Eight strictly correlated electrons in a Gaussian cloud

In continuous three-dimensional space, eight electrons have a density ρ ∝ exp(−r²). Pairs at distance d repel with w = exp(−d/5)/d. V is the least mean repulsion of any plan, a joint distribution of the 8 positions with density ρ.

Bounds on V are rounded outwards (lower ones down, upper ones up), and percentages come from the printed numbers unless stated otherwise.

A first bound uses only ∫r²ρ = 8·1.5 = 12. As Σ_{i<j} d² = 8Σ|r_i|² − |Σr_i|², the mean d² of the 28 pairs is at most (2/7)·12 ≈ 3.43, and since w is falling and convex in d², V is at least 28 times w at that d²: V ≥ 10.4.

Upper bounds. The mean number N(r) within r is 1, 2, … at r = 0.588, 0.779, 0.936, 1.09, 1.25, 1.43, 1.69. Cut ρ into 1600 thin shells of equal weight, deal them into 200 equally likely configurations, optimize each one's angles and rotate it at random. Placing electrons at N(r) = t, 1 + t, 2 + t, … for 0 < t < 1 gives V ≤ 12.8977, the zigzag t, 2 − t, 2 + t, 4 − t, 4 + t, … gives 12.8337, and annealing the deal gives 12.8198 (9 s).

Lower bounds. Suppose w ≥ g = u(r) + u(r′) + Σ_{l≤L} K_l(r, r′) P_l(cos θ) at all radii and mutual angles θ, where each kernel K_l is positive semidefinite. Summed over all pairs and self-pairs, its term is a sum of squared multipole moments, which average at least those of ρ (zero for l > 0). So V ≥ 7∫ρu + ½∬ρρK₀ − ½Σ∫ρK_l(r, r). A semidefinite program finds g in 18 radial splines, and interval arithmetic checks it everywhere, lowering it slightly where needed. Gaps to the best plan are relative to its repulsion:
L | unknowns | V ≥ | gap | time | g at r = r′ = 1.1
0 | 171 | 8.9564 | 30% | 6 s | 0.293
1 | 342 | 12.3133 | 4.0% | 8 s | 0.466 + 0.246 cos θ
2 | 513 | 12.7683 | 0.40% | 6 s | 0.519 + 0.324 cos θ + 0.098 P₂
3 | 684 | 12.8027 | 0.13% | 10 s | 0.543 + 0.366 cos θ + 0.146 P₂ + 0.032 P₃
4 | 855 | no gain | 0.13% | 10 s | 0.543 + 0.366 cos θ + 0.146 P₂ + 0.032 P₃
Terms of g under 0.0005 in size are left out.

So 12.8027 ≤ V ≤ 12.8198. What follows is uncertified. In the best plan, multipole fluctuations account for 4% of the unrounded gap (l = 0), 20% (l = 1), 14% (l = 2) and 6% (l = 3). The rest is any other l, w − g on the plan's pairs, and discretization.

The bound's derivative approximates the Kantorovich potential v = δV/δρ; a trap −v would balance the repulsion. The last three columns are averages over the best plan, for an electron at r and for the count within r:
r | N(r) | ρ | v − v(2.2) | outward force | distance to nearest neighbour | count's variance
0.33 | 0.20 | 1.3 | 3.38 | 1.3 | 1.1 | 0.16
0.49 | 0.61 | 1.1 | 3.12 | 1.8 | 1.1 | 0.24
0.66 | 1.34 | 0.93 | 2.78 | 2.1 | 1.1 | 0.25
0.8 | 2.13 | 0.76 | 2.46 | 2.2 | 1.1 | 0.70
0.92 | 2.89 | 0.62 | 2.19 | 2.2 | 1.1 | 0.50
1 | 3.42 | 0.53 | 2.01 | 2.2 | 1.2 | 0.76
1.1 | 4.08 | 0.43 | 1.78 | 2.2 | 1.2 | 0.36
1.3 | 5.31 | 0.27 | 1.36 | 2.0 | 1.2 | 0.47
1.4 | 5.84 | 0.20 | 1.17 | 1.9 | 1.2 | 0.78
1.6 | 6.69 | 0.11 | 0.810 | 1.7 | 1.4 | 0.43
1.9 | 7.48 | 0.039 | 0.361 | 1.4 | 1.6 | 0.25
2.2 | 7.83 | 0.011 | 0 | 1.1 | 1.9 | 0.14

How closely the rounded series for g follow w at r = r′ = 1.1:
θ | w | L = 1 | L = 2 | L = 4
15° | 3.288 | 0.704 | 0.920 | 1.054
30° | 1.567 | 0.679 | 0.861 | 0.962
45° | 1.004 | 0.640 | 0.773 | 0.833
60° | 0.730 | 0.589 | 0.669 | 0.694
75° | 0.571 | 0.530 | 0.564 | 0.568
90° | 0.471 | 0.466 | 0.470 | 0.470
105° | 0.404 | 0.402 | 0.396 | 0.401
120° | 0.359 | 0.343 | 0.345 | 0.356
150° | 0.308 | 0.253 | 0.300 | 0.307
180° | 0.293 | 0.220 | 0.293 | 0.291

Each program's dual is a relaxed pair distribution. In any plan 8 + 2⟨Σ_{i<j} P_l(cos θ)⟩ is a mean square, but these distributions need to keep it nonnegative only for l ≤ L:
l | L = 1 | L = 2 | L = 4 | plan
1 | 0.3 | 0.3 | 0.2 | 0.1
2 | −15 | 0.9 | 1.2 | 1.4
3 | 18 | −6 | 0.4 | 0.2
4 | 21 | 31 | 20 | 18
5 | −1.4 | −0.2 | 7 | 1.0
6 | 2.4 | 13 | 11 | 14

Some of the plan's configurations, as radii and angles from the outermost, with their repulsion before rounding:
2.8 at 0°, 1.3 at 124°, 1.3 at 122°, 1.2 at 120°, 0.94 at 60°, 0.92 at 58°, 0.91 at 55°, 0.26 at 178°: repulsion 12.4
2.2 at 0°, 1.4 at 126°, 1.4 at 123°, 1.2 at 109°, 0.95 at 71°, 0.82 at 58°, 0.79 at 55°, 0.38 at 176°: repulsion 12.7
2.0 at 0°, 1.6 at 131°, 1.4 at 118°, 1.2 at 102°, 0.98 at 77°, 0.82 at 63°, 0.68 at 49°, 0.46 at 177°: repulsion 12.8
1.8 at 0°, 1.7 at 136°, 1.3 at 111°, 1.2 at 100°, 0.98 at 79°, 0.86 at 69°, 0.59 at 44°, 0.51 at 177°: repulsion 12.8
1.8 at 0°, 1.7 at 128°, 1.5 at 117°, 1.1 at 94°, 1.0 at 85°, 0.74 at 63°, 0.61 at 52°, 0.57 at 179°: repulsion 12.8